Free energy of the Ising model with couplings of both signs on the dual bow-tie lattice with two types of bond

The infinite dual bow-tie lattice has sites A, B and C in each cell (x,y). With a bare letter meaning cell 0, the bonds of type 1 are the translates of A–B, A–C(0,−1) and B–C; those of type 2 are the translates of A–B(1,0) and B–C(−1,0). Each site has a spin + or −, and δᵢⱼ is 1 for equal spins and 0 otherwise. The Boltzmann weight has a factor (1/4)^δᵢⱼ for each bond of type 1 and (5/2)^δᵢⱼ for each bond of type 2. Up to a shift of the energy's zero, that is H = −ΣJσᵢσⱼ with βJ₁ = −0.693 and βJ₂ = 0.458. Z sums these weights on a box of N sites with free boundaries. Bound p = lim (ln Z)/N, which is −βf per site.

Bounds are rounded outwards (lower ones down, upper ones up). Gaps and percentages come from the printed numbers.

Label sublattices by x + y mod 2, and give the states +, − independent probabilities (1/34, 33/34) on A₀ and C₀; (33/34, 1/34) on A₁ and C₁; (70/71, 1/71) on B₀; (1/71, 70/71) on B₁. By Gibbs–Bogoliubov, p is at least any state's entropy plus its mean log weight, here 0.11314 + 0.04748 ln(1/4) + 0.63822 ln(5/2), so p ≥ 0.6321.

Order the sites by y, then x, then letter, and write the weight as a product of one factor W per site, which depends on that site and on a few earlier ones, its shield. Summing over the last site turns its W into a number R(shield), and so on backwards, so each site multiplies Z by between min R and max R. Moving a positive factor from some sites in one W to their translates in another leaves p unchanged, and can make R more even. Each site is numbered 0, and its shield 1, 2, … is the first k of its list, but always includes those before the semicolon, with which it interacts.
A: C(0,−1); C(−1,0), A(−1,0), C(1,−1), C(2,−1), C(3,−1), C(−2,0), C(4,−1), C(−3,0), C(5,−1), C(−4,0)
B: A, C(−1,0), A(−1,0); C(1,−1), C(2,−1), C(−2,0), C(3,−1), C(−3,0), C(4,−1), C(−4,0), C(5,−1)
C: B; A, C(1,−1), C(−1,0), C(2,−1), C(−2,0), C(3,−1), C(−3,0), C(4,−1), C(−4,0), C(5,−1)
Shield states are listed up to reversing all spins.

With nothing moved, only the sites that interact with site 0 matter.
A: W = (1/4)^δ₀₁, and R = 1/4 + 1 = 5/4 always.
B: W = (1/4)^δ₀₁ · (5/2)^(δ₀₂ + δ₀₃), so R(+++) = 25/16 + 1 = 41/16, R(++−) = R(+−+) = 5/8 + 5/2 = 25/8, R(+−−) = 1/4 + 25/4 = 13/2.
C: W = (1/4)^δ₀₁, and R = 1/4 + 1 = 5/4 always.
Hence 5/4 × 41/16 × 5/4 ≤ e^(3p) ≤ 5/4 × 13/2 × 5/4, and 0.462 ≤ p ≤ 0.773.

At k = 2, move factors from 1,2 of B to 0,2 of A.
A: W = (1/4)^δ₀₁ · (4/5)^δ₀₂, so R(++) = 1/5 + 1 = 6/5, R(+−) = 1/4 + 4/5 = 21/20.
B: W = (1/4)^δ₀₁ · (5/2)^(δ₀₂ + δ₀₃) · (5/4)^δ₁₂, so R(+++) = 125/64 + 5/4 = 205/64, R(++−) = 25/32 + 25/8 = 125/32, R(+−+) = 5/8 + 5/2 = 25/8, R(+−−) = 1/4 + 25/4 = 13/2.
C: W = (1/4)^δ₀₁, and R = 1/4 + 1 = 5/4 always.
Hence 21/20 × 25/8 × 5/4 ≤ e^(3p) ≤ 6/5 × 13/2 × 5/4, and 0.470 ≤ p ≤ 0.760.

At k = 3, move factors from 1,2 of A to 3,0 of C; 1,2 of B to 0,2 of A; 1,3 of B to 0,3 of A; 2,3 of B to 0,2 of C; 1,2 of C to 0,1 of B and 1,3 of A to 3,2 of C.
A: W = (1/4)^δ₀₁ · (5/6)^δ₁₂ · (5/8)^(δ₀₂ + δ₀₃) · (6/7)^δ₁₃, so R(+++) = 0.06975 + 0.71429 ≈ 0.7840, R(++−) = 0.1302 + 0.5208 = 0.6510, R(+−+) = 0.1339 + 0.5357 = 0.6696, R(+−−) = 0.2500 + 0.3906 = 0.6406.
B: W = (1/4)^δ₀₁ · (5/2)^(δ₀₂ + δ₀₃) · (8/5)^(δ₁₂ + δ₁₃) · (7/9)^δ₂₃ · (21/22)^δ₀₁, so R(+++) = 2.970 + 1.991 = 4.961, R(++−) = R(+−+) = 0.955 + 4.000 = 4.955, R(+−−) = 0.186 + 4.861 = 5.047.
C: W = (1/4)^δ₀₁ · (6/5)^δ₀₃ · (9/7)^δ₀₂ · (22/21)^δ₁₂ · (7/6)^δ₂₃, so R(+++) = 33/70 + 11/9 = 1067/630, R(++−) = 33/98 + 44/35 = 781/490, R(+−+) = 3/10 + 9/7 = 111/70, R(+−−) = 7/24 + 9/5 = 251/120.
Hence, rounding outwards, 0.6406 × 4.954 × 111/70 ≤ e^(3p) ≤ 0.7841 × 5.047 × 251/120, and 0.538 ≤ p ≤ 0.705.

Next, arbitrary moved factors are optimized for each side separately, the lower one by a local search. The upper bound is then the Markov entropy decomposition, which replaces the entropy per site by that of a site given its shield. Gaps are relative to Δ = p − 0.3054, the gain over uniformly random states, which is 0.335 at the midpoint of the best bounds.
k | shield states | p ≥ | p ≤ | gap/Δ | time
1 | 6 | 0.462 | 0.773 | 93% | 0.06 s
2 | 8 | 0.493 | 0.726 | 70% | 0.06 s
3 | 12 | 0.542 | 0.688 | 44% | 0.08 s
4 | 24 | 0.593 | 0.664 | 21% | 0.09 s
5 | 48 | 0.612 | 0.656 | 13% | 0.1 s
7 | 192 | 0.624 | 0.651 | 8.1% | 0.2 s
9 | 768 | 0.629 | 0.649 | 6.0% | 1 s
11 | 3,072 | 0.633 | 0.647 | 4.2% | 29 s

Adding C(1,−1) for A, C(1,−1) for B and C(−1,0) for C at k = 4 divides the gap by 2.1, while adding C(−1,0) for A and A for C at k = 2 removes 25% of it. The table's lower bounds first beat the product state's at k = 11. The Bethe approximation, 0.6423, is not excluded by the bounds. At k = 7, the upper bound is 0.773 with nothing moved, no better with one-site factors, 0.654 with pairs, no better with triples and 0.651 with four-site factors, as with all factors.

The local distribution that attains the k = 11 upper bound has, uncertified, ⟨δᵢⱼ⟩ = 0.093 on type 1 and ⟨δᵢⱼ⟩ = 0.890 on type 2, against 0.047 and 0.957 in the product state.